Temple's bound by hand for the lowest Pᵉ level of charges −2, −1, +5 with masses 3, 2, 20

Particles 1, 2 and 3 have charges −2, −1, +5 and masses 3, 2, 20, and move in continuous space. With ħ = 1,
H = p₁²/6 + p₂²/4 + p₃²/40 − 10/r₁ − 5/r₂ + 2/r₁₂,
where r₁ and r₂ are measured from particle 3 and p₃ = −p₁ − p₂.
The Pᵉ sector has L = 1 and even parity. It has no s orbitals, so its continuum starts at E∞ = −32.60869565…, the 2p energy of the pair (1, 3), whose reduced mass is about 2.609. Enclose its lowest level E₁ with a single exponential, relative to the binding energy B = E∞ − E₁.

Bounds are rounded outwards (lower ones down, upper ones up). Gaps and the final percentages come from the printed numbers.

Removing the recoil. Particle 3's kinetic energy and a share of particle 1's attraction form a hydrogenic problem, with no s wave in this sector, so p₃²/40 − 1.3/r₁ ≥ −20 × 1.3²/8. That leaves an atom with a fixed centre:
H ≥ H′ = p₁²/6 + p₂²/4 − 8.7/r₁ − 5/r₂ + 2/r₁₂ − 4.225

The next level. Removing the positive term 2/r₁₂ lowers the first levels to −38.858… (2p2p), −35.386… (2p3p), −34.171… (2p4p) and −33.608… (2p5p). On 2p2p, 2p3p and 2p4p, r₁₂ has the matrix D ≈ [0.5409, −0.1677, −0.06890; −0.1677, 1.269, −0.3707; −0.06890, −0.3707, 2.311], and by Cauchy–Schwarz 1/r₁₂ is at least the operator that is D⁻¹ on them and 0 elsewhere (Bazley's projection). Adding 2D⁻¹ to their energies gives [−34.955, 0.577, 0.209; 0.577, −33.647, 0.296; 0.209, 0.296, −33.252], with eigenvalues −35.178, −33.700 and −32.976. 2p5p and the higher states stay put, so, rounding down, E₂ ≥ −33.71. With no level in between, (H − E₁)(H + 33.71) ≥ 0, which is Temple's E₁ ≥ ⟨H⟩ − σ²/(−33.71 − ⟨H⟩) for a state with ⟨H⟩ < −33.71 and variance σ².

An uncorrelated function. Take φ = A exp(−13r₁ − 1.8r₂), with wⱼ = xⱼ + iyⱼ, A = w₁z₂ − z₁w₂ and θᵢ the angle at particle i:
Hφ/φ ≈ −33.28267 − 1/(30r₁) − 3.02/r₂ + 2/r₁₂ − 1.17 cos θ₃.
Here ⟨1/r₁⟩ = 6.5, ⟨1/r₂⟩ = 0.9, ⟨1/r₁₂⟩ ≈ 0.88402 and ⟨cos θ₃⟩ = 0, so ⟨H⟩ ≈ −33.28267 − 0.21667 − 2.71800 + 1.76804 = −34.4493, which rounds up to −34.449. Also ⟨1/r₁₂²⟩ ≈ 1.0281, ⟨1/r₁²⟩ = 169/3, ⟨1/(r₁r₁₂)⟩ ≈ 5.7796, ⟨1/r₂²⟩ = 1.08, ⟨1/(r₂r₁₂)⟩ ≈ 1.0372, ⟨cos² θ₃⟩ = 0.2 and ⟨cos θ₃/r₁₂⟩ ≈ 0.037173. The covariances of 1/r₁, 1/r₂, 1/r₁₂ and cos θ₃ are
[14.08, 0, 0.03347, 0; 0, 0.2700, 0.2416, 0; 0.03347, 0.2416, 0.2466, 0.03717; 0, 0, 0.03717, 0.2000].
Weighted by the coefficients in Hφ/φ, the diagonal gives 0.0156 + 2.4625 + 0.9864 + 0.2738 and the cross terms −3.0969, so σ² ≈ 0.641. Subtracting 0.641/0.739 gives −35.317 ≤ E₁ ≤ −34.449.

A correlated function. Take φ = A exp(−13r₁ − 1.4r₂ − 0.15r₁₂):
Hφ/φ ≈ −32.94004 − 1/(30r₁) − 3.46/r₂ + 2.25/r₁₂ − 0.65 cos θ₁ − 0.105 cos θ₂ − 0.91 cos θ₃.
Here ⟨1/r₁⟩ ≈ 6.5080, ⟨1/r₂⟩ ≈ 0.77400, ⟨1/r₁₂⟩ ≈ 0.76563, ⟨cos θ₁⟩ ≈ 0.10625, ⟨cos θ₂⟩ ≈ 0.98662 and ⟨cos θ₃⟩ ≈ 0.011384, so ⟨H⟩ ≈ −32.94004 − 0.21693 − 2.67804 + 1.72267 − 0.06906 − 0.10360 − 0.01036 = −34.29536, which rounds up to −34.295. The covariances of 1/r₁, 1/r₂, 1/r₁₂, cos θ₁, cos θ₂ and cos θ₃ are
[14.104, 0.0021186, 0.019773, −0.13631, 0.028248, −0.014605; 0.0021186, 0.19886, 0.18361, 0.028248, −0.0083403, −9.6234e-5; 0.019773, 0.18361, 0.18796, −8.5861e-4, −0.0079728, 0.028248; −0.13631, 0.028248, −8.5861e-4, 0.19847, −0.0012266, −0.19473; 0.028248, −0.0083403, −0.0079728, −0.0012266, 9.1703e-4, −0.0012831; −0.014605, −9.6234e-5, 0.028248, −0.19473, −0.0012831, 0.20018].
Weighted by the coefficients in Hφ/φ, the diagonal gives 0.0157 + 2.3807 + 0.9515 + 0.0839 + 0.00001 + 0.1658 and the cross terms −3.0877, so σ² ≈ 0.510. Subtracting 0.510/0.585 gives −35.167 ≤ E₁ ≤ −34.295.

For scale, a separate calculation with 91 Hylleraas terms gives −34.78613 ≤ E₁ ≤ −34.78562, whose upper end gives B ≈ 2.18. These are several choices of exp(−αr₁ − βr₂ + γr₁₂), some tuned on a coarse grid:
choice | α, β, γ | E₁ ≤ | σ² | E₁ ≥ | gap/B
hydrogenic | 13.0434…, 50/11, 0 | −34.1499 | 4.48 | −44.34 | 4.7
tuned for ⟨H⟩ at γ = 0 | 13, 3, 0 | −34.767 | 0.675 | −35.406 | 0.29
tuned for Temple at γ = 0 | 13, 1.8, 0 | −34.449 | 0.641 | −35.317 | 0.40
tuned for ⟨H⟩ | 13, 2.8, −0.15 | −34.773 | 0.560 | −35.300 | 0.24
tuned for Temple | 13, 1.4, −0.15 | −34.295 | 0.510 | −35.167 | 0.40
exact cusps | 13.0434…, 50/11, 1.2 | −34.337 | 11.8 | −53.2 | 8.7

One more term, ψ = (1 + t f) A exp(−13r₁ − 1.4r₂ − 0.15r₁₂), with t chosen for the lower bound:
f | t | E₁ ≤ | σ² | E₁ ≥ | gap/B
(r₁ − r₂)² | 0.0094 | −34.277 | 0.4964 | −35.153 | 0.40
r₁r₂ | −0.018 | −34.2978 | 0.502 | −35.152 | 0.39
r₁ | −0.032 | −34.295 | 0.501 | −35.152 | 0.39
The table leaves out f = r₁₂, r₁₂², r₁r₂ cos θ₃, r₂, r₂² and (r₁₂ − r₂), each of which removes under 3% of the lower bound's error. For f = r₁r₂, in Lehmann's form, E₁ ≥ −33.71 + ‖(H + 33.71)ψ‖²/⟨ψ|H + 33.71|ψ⟩ ≈ −33.71 − (0.8524 + 1.269t + 25.99t²)/(0.5853 + 0.2132t − 0.5859t²), which at t = −0.018 is at least −35.152.

Measured from −34.78562, that function's upper bound is 22% of B higher and its lower bound 17% lower, against 190% without repulsion. Bazley's small matrix itself gives E₁ ≥ −35.18, which is 18% lower.